The order of the low levels of FN¹⁴⁺ at R = 0.4 bohr

Two electrons move in the continuum around fixed nuclei: F and N are a distance R apart, where R = 0.4. In atomic units Ĥ = h₁ + h₂ + 1/r₁₂, with h = −∇²/2 − 9/r_F − 7/r_N. Energies omit the nuclear repulsion, 63/0.4 = 157.5. The point group is C∞v, of whose rotations about the z axis only multiples of 45° are used to sort the states. Levels are numbered 1¹Σ⁺, 2¹Σ⁺, … in each sector. How much of their order can be proved?

Bounds are rounded outwards (lower ones down, upper ones up). Gaps come from the printed numbers.

The states of h below −9.9 are counted by the eigenvalues above 1 of its Birman–Schwinger kernel. Expanding that in 1300 Sturmians, with a bound on the rest, shows that eigenvalue number 15 is at most 0.964, so there are only 14: 6×σ + 3×π + δ. Gaussian orbitals |i⟩ approximate those, and 3×σ + 2×π more allow for correlation. Bounds on their residuals prove h ≥ Σ eᵢ|i⟩⟨i| − 9.9(1 − P), where P projects on all 21. These are the main ones used below, with their radius about the centre of charge, their mean inverse distance from each kind of centre (which shows where they sit) and their e:

orbital | √⟨r²⟩ | ⟨1/r_F⟩ | ⟨1/r_N⟩ | e
1σ | 0.241 | 8.23 | 3.23 | −59.372
2σ | 0.311 | 3.76 | 6.85 | −43.059
1π | 0.456 | 2.69 | 2.43 | −24.376
3σ | 0.634 | 2.45 | 1.76 | −20.337
4σ | 0.57 | 2.43 | 2.50 | −16.803
5σ | 0.78 | 1.70 | 2.09 | −15.905

Without repulsion a configuration has its bare energy, the sum of its e. A state with an electron outside P is only known to lie above −59.372 − 9.9 = −69.272, a ceiling on every bound from these orbitals. Bazley's projection restores part of the repulsion: by Cauchy–Schwarz, 1/r₁₂ is at least the operator that is (Q r₁₂ Q)⁻¹ on a set Q of configurations and 0 elsewhere, so that replacement lowers every level. Here Q holds all 441 products, and the true Ĥ in the same space gives upper bounds (11 s). Each gap is relative to the level's distance below the one-electron ion at −59.362.

level | leading configuration (uncertified) | its bare energy | lower | upper | gap
1¹Σ⁺ | (1σ)² 99% | −59.372 − 59.372 = −118.744 | −114.257 | −113.804 | 0.83%
1³Σ⁺ | 1σ 2σ over 99% | −59.372 − 43.059 = −102.431 | −99.998 | −99.944 | 0.13%
2¹Σ⁺ | 1σ 2σ 99% | −59.372 − 43.059 = −102.431 | −98.769 | −98.383 | 0.99%
3¹Σ⁺ | (2σ)² 99% | −43.059 − 43.059 = −86.118 | −82.410 | −81.984 | 1.9%
1³Π | 1σ 1π over 99% | −59.372 − 24.376 = −83.748 | −81.469 | −81.392 | 0.35%
1¹Π | 1σ 1π 99% | −59.372 − 24.376 = −83.748 | −81.162 | −80.968 | 0.90%
2³Σ⁺ | 1σ 3σ over 99% | −59.372 − 20.337 = −79.709 | −77.842 | −77.797 | 0.24%
4¹Σ⁺ | 1σ 3σ 98% | −59.372 − 20.337 = −79.709 | −77.598 | −77.459 | 0.77%
3³Σ⁺ | 1σ 4σ 93% | −59.372 − 16.803 = −76.175 | −74.254 | −74.097 | 1.1%
5¹Σ⁺ | 1σ 4σ 97% | −59.372 − 16.803 = −76.175 | −74.088 | −73.768 | 2.2%
4³Σ⁺ | 1σ 5σ 93% | −59.372 − 15.905 = −75.277 | −73.811 | −73.738 | 0.51%

The same calculation puts every other level at −73.721 or above, so exactly 5·1 + 1·2 + 4·3 + 1·6 = 25 states lie lower, counting each level's spin and spatial degeneracy. The proved order is 1¹Σ⁺ < 1³Σ⁺ < 2¹Σ⁺ < 3¹Σ⁺ < 1³Π < 1¹Π < 2³Σ⁺ < 4¹Σ⁺ < 3³Σ⁺ < {5¹Σ⁺, 4³Σ⁺}, with overlapping enclosures in braces.

Separate Temple–Lehmann bounds with correlated Gaussians narrow 1¹Σ⁺ to [−113.817744, −113.817619], 1³Σ⁺ to [−99.946077, −99.945966], 2¹Σ⁺ to [−98.39843, −98.39779] and 1³Π to [−81.39960, −81.39755].

Where one configuration makes up at least half of both a triplet and a singlet of the same symmetry, the best of these enclosures test Hund's rule. The means are those of the pure configuration in each spin:

configuration | levels | ⟨r₁₂⟩ | ⟨1/r₁₂⟩ | singlet − triplet | lower level
1σ 2σ | 1³Σ⁺, 2¹Σ⁺ | 0.452, 0.348 | 2.49, 4.06 | [1.547536, 1.548287] | triplet
1σ 1π | 1³Π, 1¹Π | 0.494, 0.452 | 2.38, 2.86 | [0.23555, 0.43160] | triplet
1σ 3σ | 2³Σ⁺, 4¹Σ⁺ | 0.607, 0.594 | 1.94, 2.33 | [0.199, 0.383] | triplet
1σ 4σ | 3³Σ⁺, 5¹Σ⁺ | 0.578, 0.566 | 2.11, 2.43 | [0.009, 0.486] | triplet